A two-dimensional donor with Rashba coupling, in an in-plane Zeeman field

In effective atomic units, H = ½p² + 3(σ_xp_y − σ_yp_x) − 0.25σ_x − 1/r, with Pauli matrices σ. Enclose E, the second level with even parity under x → −x combined with σ_x, in the 2D continuum.

Bounds are rounded outwards (lower ones down, upper ones up), and each ε up to which W ≥ 0 is proved is rounded down. Gaps and percentages come from the printed numbers.

Without the attraction, H₀ has the lowest band ½p² − √((3p_y − 0.25)² + (3p_x)²). At its minimum the spin lies along the field, and the energy is E₀ = −3²/2 − 0.25 = −4.75. Below, a label (m, spin) stands for its normalized projection on the mirror sector, so that m = 0 with ↑ has the spinor (|↑⟩ + |↓⟩)/√2.

Giving 0.09p² to the attraction puts its second level in this sector, n = 3/2, at −(2/9)/0.18. Then the band of H₀ − 0.09p² starts at −3²/1.64 − 0.25 = −941/164. Together, E ≥ −6.973.

To prove E ≥ ε, show that H − ε has at most one negative eigenvalue. For a share t of the kinetic energy, write H − ε = [t(p² + λ²)/2 − 1/r] + W. The bracket is diagonal in the Sturmians, which are Coulomb functions with the common exponent λ and ⟨1/r⟩ = 1. Its entries are tλn − 1, with n = radial nodes + |m| + ½, so only the first few are negative. If W ≥ 0, then W ≥ WP(PWP)⁻¹PW for any projector P (Aronszajn), and with P on a few Sturmians that leaves a finite matrix.

Now P takes all Sturmians with n ≤ N. The upper bound is Rayleigh–Ritz's in the same shells, with its own λ, and both are checked in interval arithmetic.
N | functions | λ | t | lower | upper | gap/binding | seconds, given λ
3/2 | 4 | 3.5 | 0.15 | −6.47 | −0.4 | 5.8 | 0.009
5/2 | 9 | 3.5 | 0.13 | −6.22 | −5.16 | 1.0 | 0.009
9/2 | 25 | 3.5 | 0.104 | −5.92 | −5.68 | 0.23 | 0.01
13/2 | 49 | 3.5 | 0.096 | −5.823 | −5.773 | 0.048 | 0.01
19/2 | 100 | 3.5 | 0.094 | −5.7966 | −5.7925 | 0.0039 | 0.02
27/2 | 196 | 3.5 | 0.094 | −5.794458 | −5.794337 | 1.2e-4 | 0.04
39/2 | 400 | 3.5 | 0.094 | −5.79439731 | −5.79439670 | 5.8e-7 | 0.2
The binding energy obeys 1.04439670 ≤ E₀ − E ≤ 1.04439731, and relative gaps use its lower end. The earlier lower bound falls short of the best upper one by 113% (shared kinetic energy).

Keeping only the lowest angular momenta, at N = 27/2 and the same λ, with t searched afresh:
max abs(m) | its weight in ψ at N = 39/2 (uncertified) | lower | upper
0 | 0.0021 | −7.2 | −0.4
1 | 0.4796 | −6.39 | −5.06
2 | 0.4853 | −5.886 | −5.764
3 | 0.0320 | −5.7959 | −5.7931
4 | 0.0010 | −5.794475 | −5.794304

At N = 27/2 and λ = 3.5, a small t leaves more Sturmians with tλn < 1, and a large t makes W ≥ 0 fail sooner:
t | 1/(tλ) | W ≥ 0 is proved up to ε = | lower
0.009 | 31.7 | −4.846 | none found
0.02 | 14.3 | −4.965 | none found
0.05 | 5.71 | −5.294 | −5.79476
0.094 | 3.04 | −5.793 | −5.794458
0.18 | 1.59 | −6.841 | −6.85

The best Ritz function's moments (uncertified) are ⟨1/r⟩ ≈ 1.57, ⟨r⟩ ≈ 0.813, ⟨σ_xp_y − σ_yp_x⟩ ≈ −3.30 and ⟨σ_x⟩ ≈ 0.254.

Other levels, bounded the same way:
sector | level | lower | upper | level − E ≥ | ≤
odd mirror parity | 1 | −8.0428 | −8.0427 | −2.2485 | −2.2483
even mirror parity | 1 | −8.3442 | −8.3441 | −2.5499 | −2.5497

Varying a factor on the coupling:
factor | E₀ | binding at least | at most
0.3 | −0.655 | 0.3810 | 0.3811
0.7 | −2.455 | 0.7669 | 0.7670
1 | −4.75 | 1.0443 | 1.0444
1.4 | −9.07 | 1.3877 | 1.3878